A sum of squares for the ionic Hubbard model on an open chain of four sites

The operator cᵢσ removes an electron of spin σ, with nᵢσ = c†ᵢσcᵢσ and nᵢ = nᵢ↑ + nᵢ↓. Summing over both spins, over all sites and over the bonds 1–2, 2–3, 3–4, H = −Σ t(c†ᵢσcⱼσ + h.c.) + Σ U nᵢ↑nᵢ↓ + Σ ε nᵢ. There are N particles. Enclose the lowest eigenvalue E₀ for
  t = 3 on 2–3 and 1 elsewhere; U = −2; ε = 0 on sites 1, 4 and −3 elsewhere; N = 4

Bounds are rounded outwards (lower ones down, upper ones up). Unless stated otherwise, percentages come from the rounded numbers as printed.

The aim is to write the energy as a constant plus squares A†A, whose means cannot be negative. H is unchanged by complex conjugation, ↑ ↔ ↓ and the site permutation (1 4)(2 3). Average the ground state over the group that these generate, and write ≃ between operators that then have equal means. Then H ≃ −12n₂↑ − 8c†₁↑c₂↑ − 12c†₂↑c₃↑ − 4n₁↑n₁↓ − 4n₂↑n₂↓. Take
  A₁ = 3c₂↑ − 5c₃↑ + 12c₄↑ + n₃↓c₃↑ − 4n₄↓c₄↑
    A₁†A₁ = 9n₂↑ + 25n₃↑ + 144n₄↑ − 9n₃↑n₃↓ − 80n₄↑n₄↓ − (15c†₂↑c₃↑ − 36c†₂↑c₄↑ + 60c†₃↑c₄↑ − 3n₃↓c†₂↑c₃↑ − 12n₃↓c†₃↑c₄↑ + 12n₄↓c†₂↑c₄↑ − 20n₄↓c†₃↑c₄↑ + 4n₃↓n₄↓c†₃↑c₄↑ + h.c.) ≃ 144n₁↑ + 34n₂↑ − 120c†₁↑c₂↑ + 72c†₁↑c₃↑ − 30c†₂↑c₃↑ − 80n₁↑n₁↓ − 9n₂↑n₂↓ + 40n₁↑c†₁↓c₂↓ − 24n₁↑c†₁↓c₃↓ + 24n₂↑c†₁↓c₂↓ + 6n₂↑c†₂↓c₃↓ − 8n₁↑n₂↑c†₁↓c₂↓
  A₂ = 3c†₁↑ + 11c†₂↑ + 8c†₃↑ − n₁↓c†₁↑ + 3n₂↓c†₂↑
    A₂†A₂ = 194 − 9n₁↑ − 5n₁↓ − 121n₂↑ + 75n₂↓ − 64n₃↑ + 5n₁↑n₁↓ − 75n₂↑n₂↓ − (33c†₁↑c₂↑ + 24c†₁↑c₃↑ + 88c†₂↑c₃↑ − 11n₁↓c†₁↑c₂↑ − 8n₁↓c†₁↑c₃↑ + 9n₂↓c†₁↑c₂↑ + 24n₂↓c†₂↑c₃↑ − 3n₁↓n₂↓c†₁↑c₂↑ + h.c.) ≃ 194 − 14n₁↑ − 110n₂↑ − 66c†₁↑c₂↑ − 48c†₁↑c₃↑ − 176c†₂↑c₃↑ + 5n₁↑n₁↓ − 75n₂↑n₂↓ + 22n₁↑c†₁↓c₂↓ + 16n₁↑c†₁↓c₃↓ − 18n₂↑c†₁↓c₂↓ − 48n₂↑c†₂↓c₃↓ + 6n₁↑n₂↑c†₁↓c₂↓
  A₃ = 4n₄↓ − 3c†₃↑c₄↑ − 4n₄↑n₄↓
    A₃†A₃ = 9n₄↑ + 16n₄↓ − 9n₃↑n₄↑ − 16n₄↑n₄↓ − (12n₄↓c†₃↑c₄↑ + h.c.) ≃ 25n₁↑ − 16n₁↑n₁↓ − 9n₁↑n₂↑ − 24n₁↑c†₁↓c₂↓
  A₄ = c†₂↑c†₂↓ + c†₂↑c†₃↓ (a Q condition, as squares of pairs c†c† are called)
    A₄†A₄ = 2 − 2n₂↑ − n₂↓ − n₃↓ + n₂↑n₂↓ + n₂↑n₃↓ − (c†₂↓c₃↓ − n₂↑c†₂↓c₃↓ + h.c.) ≃ 2 − 4n₂↑ − 2c†₂↑c₃↑ + n₂↑n₂↓ + n₂↑n₃↓ + 2n₂↑c†₂↓c₃↓
  A₅ = c†₂↑c₂↓ − c†₂↑c₃↓ (a G condition, as squares of one-body operators are called)
    A₅†A₅ = n₂↓ + n₃↓ − n₂↑n₂↓ − n₂↑n₃↓ − (c†₂↓c₃↓ − n₂↑c†₂↓c₃↓ + h.c.) ≃ 2n₂↑ − 2c†₂↑c₃↑ − n₂↑n₂↓ − n₂↑n₃↓ + 2n₂↑c†₂↓c₃↓
  (Σn − 4) ≃ −4 + 4n₁↑ + 4n₂↑, whose mean is 0
Let W = 2A₁†A₁ + 3A₂†A₂ + 6A₃†A₃ + 32A₄†A₄ + 34A₅†A₅ − 99(Σn − 4), and compare it with the energy term by term:
operator | coefficient in W | in 60H
c†₁↑c₂↑ | 2·(−120) + 3·(−66) = −438 | −480
c†₂↑c₃↑ | 2·(−30) + 3·(−176) + 32·(−2) + 34·(−2) = −720 | −720
n₁↑n₁↓ | 2·(−80) + 3·5 + 6·(−16) = −241 | −240
n₂↑n₂↓ | 2·(−9) + 3·(−75) + 32 + 34·(−1) = −245 | −240
n₂↑ | 2·34 + 3·(−110) + 32·(−4) + 34·2 − 99·4 = −718 | −720
c†₁↑c₃↑ | 2·72 + 3·(−48) = 0 | 0
n₂↑c†₂↓c₃↓ | 2·6 + 3·(−48) + 32·2 + 34·2 = 0 | 0
n₁↑c†₁↓c₃↓ | 2·(−24) + 3·16 = 0 | 0
n₁↑c†₁↓c₂↓ | 2·40 + 3·22 + 6·(−24) = 2 | 0
n₁↑ | 2·144 + 3·(−14) + 6·25 − 99·4 = 0 | 0
n₂↑c†₁↓c₂↓ | 2·24 + 3·(−18) = −6 | 0
n₁↑n₂↑c†₁↓c₂↓ | 2·(−8) + 3·6 = 2 | 0
n₁↑n₂↑ | 6·(−9) = −54 | 0
n₂↑n₃↓ | 32 + 34·(−1) = −2 | 0
1 | 3·194 + 32·2 − 99·(−4) = 1042 | 0
So 60H ≃ W − 1042 − 2n₂↑ − 42c†₁↑c₂↑ + n₁↑n₁↓ + 54n₁↑n₂↑ + 5n₂↑n₂↓ + 2n₂↑n₃↓ − 2n₁↑c†₁↓c₂↓ + 6n₂↑c†₁↓c₂↓ − 2n₁↑n₂↑c†₁↓c₂↓. As ⟨W⟩ ≥ 0 and products of n's have means in [0, 1] and the other terms in [−½, ½], E₀ ≥ (−1042 − 2 − 21 − 1 − 3 − 1)/60 = −107/6 ≥ −17.8334.

For an upper bound, fill the orthogonal orbitals (0, 2, 3, 1) and (1, 2, −1, −1) with both spins. Then γᵢⱼ = ⟨c†ᵢcⱼ⟩ for one spin is the sum of vᵢvⱼ/|v|² over the orbitals v, so γ₁₁ = γ₂₃ = 1/7, γ₂₂ = 6/7, γ₃₃ = 11/14, γ₄₄ = 3/14, γ₁₂ = 2/7, γ₃₄ = 5/14. By Wick's theorem, ⟨nᵢnⱼ⟩ = γᵢᵢγⱼⱼ − γᵢⱼ², without the last term for opposite spins, so ⟨n₁↑n₁↓⟩ = 1/49, ⟨n₂↑n₂↓⟩ = 36/49, ⟨n₃↑n₃↓⟩ = 121/196, ⟨n₄↑n₄↓⟩ = 9/196. This gives −4·(2/7) − 12·(1/7) − 4·(5/14) = −30/7 from the hopping, −2·(1/49) − 2·(36/49) − 2·(121/196) − 2·(9/196) = −139/49 from the interaction and −6·(6/7) − 6·(11/14) = −69/7 from the site terms. So ⟨H⟩ = −832/49 ≤ −16.9795.

Hence −17.8334 ≤ E₀ ≤ −16.9795, a gap of 20% of the energy that the trial state gains by hopping (4.286). Numerically (uncertified) E₀ ≈ −17.2005, so the lower bound has 74% of the slack. Of the unrounded lower bound's slack in the ground state, in shares rounded to add up, the squares in turn hold 4%, 4%, 16%, under 1%, 14%, and the leftover terms 62%.